What does it cost to align the spins of Dy³⁷⁺?

Dy³⁷⁺ (copper-like dysprosium) has 29 electrons and a fixed nucleus, with H = Σᵢ(−½∇ᵢ² − 66/rᵢ) + W (continuum, nonrelativistic, atomic units), where W sums 1/rᵢⱼ over 406 pairs. Bound the lowest energy E(S) at total spin S = 1/2, 5/2, 9/2, 13/2, 17/2, 19/2, 21/2, 27/2 and 29/2, and compare it with the ground state's, E₀.

Bounds, including those on the percentage cost of full polarization, are rounded outwards (lower ones down, upper ones up). Gaps and percentages come from the printed numbers.

The Hartree–Fock determinant [Ar] 3d¹⁰ 4s ²S gives E₀ ≤ −10829. A multiplet of spin S or more has a component with 29/2 + S electrons up and 29/2 − S down, which fill levels separately. Without W, shell n holds n² of each at −2178/n²:

S | up, by shell | down, by shell | Σ 1/(2n²) | E(S) ≥
1/2 | 1 + 4 + 9 + 1 | 1 + 4 + 9 | 97/32 | −13205
5/2 | 1 + 4 + 9 + 3 | 1 + 4 + 7 | 859/288 | −12993
9/2 | 1 + 4 + 9 + 5 | 1 + 4 + 5 | 845/288 | −12781
13/2 | 1 + 4 + 9 + 7 | 1 + 4 + 3 | 277/96 | −12569
17/2 | 1 + 4 + 9 + 9 | 1 + 4 + 1 | 817/288 | −12358
19/2 | 1 + 4 + 9 + 10 | 1 + 4 | 45/16 | −12252
21/2 | 1 + 4 + 9 + 11 | 1 + 3 | 87/32 | −11843
27/2 | 1 + 4 + 9 + 14 | 1 | 39/16 | −10618
29/2 | 1 + 4 + 9 + 15 | 0 | 63/32 | −8576

This already excludes S ≥ 27/2 for the ground state. Smearing the 29 electrons to Gaussians of width s lowers their repulsion, and their difference from a screening charge (charges q shaped like exp(−r²/a²)) has a positive Coulomb energy. Dropping that square gives Onsager's inequality W ≥ Σᵢu(rᵢ) − D, with u(r) = maxₛ[Σq erf(r/√(a² + s²))/r − 1/(√(2π)s)] and D = ΣΣqq′/√(π(a² + a′²)). That leaves independent electrons, whose lowest levels we add up. In −½∇² − 66/r + u with no condition on the spin, (q, a) = (1.7, 0.022), (5.8, 0.064), (16, 0.17), (5.4, 0.31) gives D ≤ 2241.03 and, per electron, the lower bounds 1s² −1926.25, 2s² −362.09, 2p⁶ −349.55, 3s² −124.00, 3p⁶ −118.28, 3d¹⁰ −107.53, 4s −60.91, so E₀ ≥ −8767.87 − 2241.03 ≥ −11009.

Refitting the screening for each S, and taking a determinant of that spin, brackets each excitation energy:

S | determinant | E(S) ≤ | E(S) ≥ | E(S) − E₀
1/2 | [Ar] 3d¹⁰ 4s | −10829 | −11009 | 0 to 180
5/2 | [Ar] 3d⁸ 4s 4p² | −10735 | −10909 | 0 to 274
9/2 | [Ar] 3d⁶ 4s 4p³ 4d | −10632 | −10800 | 29 to 377
13/2 | [Ne] 3s² 3p⁵ 3d⁵ 4s 4p³ 4d³ | −10512 | −10673 | 156 to 497
17/2 | [Ne] 3s² 3p³ 3d⁵ 4s 4p³ 4d⁵ | −10380 | −10533 | 296 to 629
19/2 | [Ne] 3s 3p³ 3d⁵ 4s 4p³ 4d⁵ 4f | −10305 | −10453 | 376 to 704
21/2 | 1s² 2s² 2p⁵ 3s 3p³ 3d⁵ 4s 4p³ 4d⁵ 4f² | −9996 | −10135 | 694 to 1013
27/2 | 1s² 2s 2p³ 3s 3p³ 3d⁵ 4s 4p³ 4d⁵ 4f⁵ | −9030 | −9138 | 1691 to 1979
29/2 | 1s 2s 2p³ 3s 3p³ 3d⁵ 4s 4p³ 4d⁵ 4f⁶ | −7110 | −7194 | 3635 to 3899

Here are the certificates for four of these rows. For S = 5/2, (q, a) = (1.7, 0.022), (5.9, 0.063), (15, 0.17), (6.4, 0.36) and D ≤ 2157.23 (the unrounded sum of self-energies near 52.4, 220, 528, 45.4 and cross terms near 170, 168, 34.0, 551, 117, 272). For S = 9/2, (q, a) = (1.7, 0.022), (5.6, 0.062), (12.8, 0.16), (8.8, 0.37) and D ≤ 2041.95 (the unrounded sum of self-energies near 52.4, 202, 409, 83.5 and cross terms near 163, 152, 45.5, 471, 148, 315). For S = 19/2, (q, a) = (1.6, 0.022), (6, 0.064), (8.9, 0.15), (12.4, 0.38) and D ≤ 1859.94 (the unrounded sum of self-energies near 46.4, 224, 211, 161 and cross terms near 160, 106, 58.8, 369, 218, 305). For S = 29/2, (q, a) = (2.4, 0.041), (8, 0.13), (18.4, 0.34) and D ≤ 1410.45 (the unrounded sum of self-energies near 56.0, 196, 397 and cross terms near 159, 146, 456). Lower bounds on the filled levels:

subshell | S = 5/2 | S = 9/2 | S = 19/2 | S = 29/2
1s | 1↑ 1↓ −1929.48 | 1↑ 1↓ −1935.71 | 1↑ 1↓ −1948.12 | 1↑ −2013.95
2s | 1↑ 1↓ −365.97 | 1↑ 1↓ −371.37 | 1↑ 1↓ −380.53 | 1↑ −410.85
2p | 3↑ 3↓ −353.41 | 3↑ 3↓ −359.04 | 3↑ 3↓ −368.66 | 3↑ −404.37
3s | 1↑ 1↓ −126.30 | 1↑ 1↓ −129.48 | 1↑ −134.57 | 1↑ −144.14
3p | 3↑ 3↓ −120.70 | 3↑ 3↓ −124.05 | 3↑ −129.48 | 3↑ −140.43
3d | 5↑ 3↓ −110.39 | 5↑ 1↓ −114.20 | 5↑ −120.42 | 5↑ −133.15
4s | 1↑ −61.64 | 1↑ −62.88 | 1↑ −64.69 | 1↑ −67.59
4p | 2↑ −59.21 | 3↑ −60.49 | 3↑ −62.39 | 3↑ −65.64
4d | empty | 1↑ −56.32 | 5↑ −58.41 | 5↑ −61.88
4f | empty | empty | 1↑ −53.95 | 6↑ −56.67

So E(5/2) ≥ −8751.34 − 2157.23 ≥ −10909, E(9/2) ≥ −8757.53 − 2041.95 ≥ −10800, E(19/2) ≥ −8592.23 − 1859.94 ≥ −10453 and E(29/2) ≥ −5783.02 − 1410.45 ≥ −7194. As −10800 > −10829, every ground state of Dy³⁷⁺ has S ≤ 7/2. S = 5/2 is not excluded: its determinant is 94 above the best one, but its gap is 174. Between neighbouring rows the bounds prove E(19/2) < E(21/2), E(21/2) < E(27/2) and E(27/2) < E(29/2).

Each gap, split by evaluating the steps in the determinant, against its exchange energy X (uncertified):

S | gap | smearing loss | dropped square | the rest | X | gap/X
1/2 | 180 | 80 | 98 | 2 | 195 | 0.92
5/2 | 174 | 77 | 96 | 1 | 189 | 0.92
9/2 | 168 | 74 | 92 | 2 | 185 | 0.91
13/2 | 161 | 70 | 88 | 3 | 182 | 0.88
17/2 | 153 | 66 | 85 | 2 | 182 | 0.84
19/2 | 148 | 64 | 82 | 2 | 182 | 0.81
21/2 | 139 | 60 | 77 | 2 | 177 | 0.79
27/2 | 108 | 45 | 61 | 2 | 168 | 0.64
29/2 | 84 | 31 | 51 | 2 | 153 | 0.55

From S = 1/2 to 29/2 the antiparallel pairs, which no Fermi hole keeps apart, go from 210 to 0, and the smearing loss from 41% to 20% of X. Full polarization costs between 33.5% and 35.5% of the total binding energy.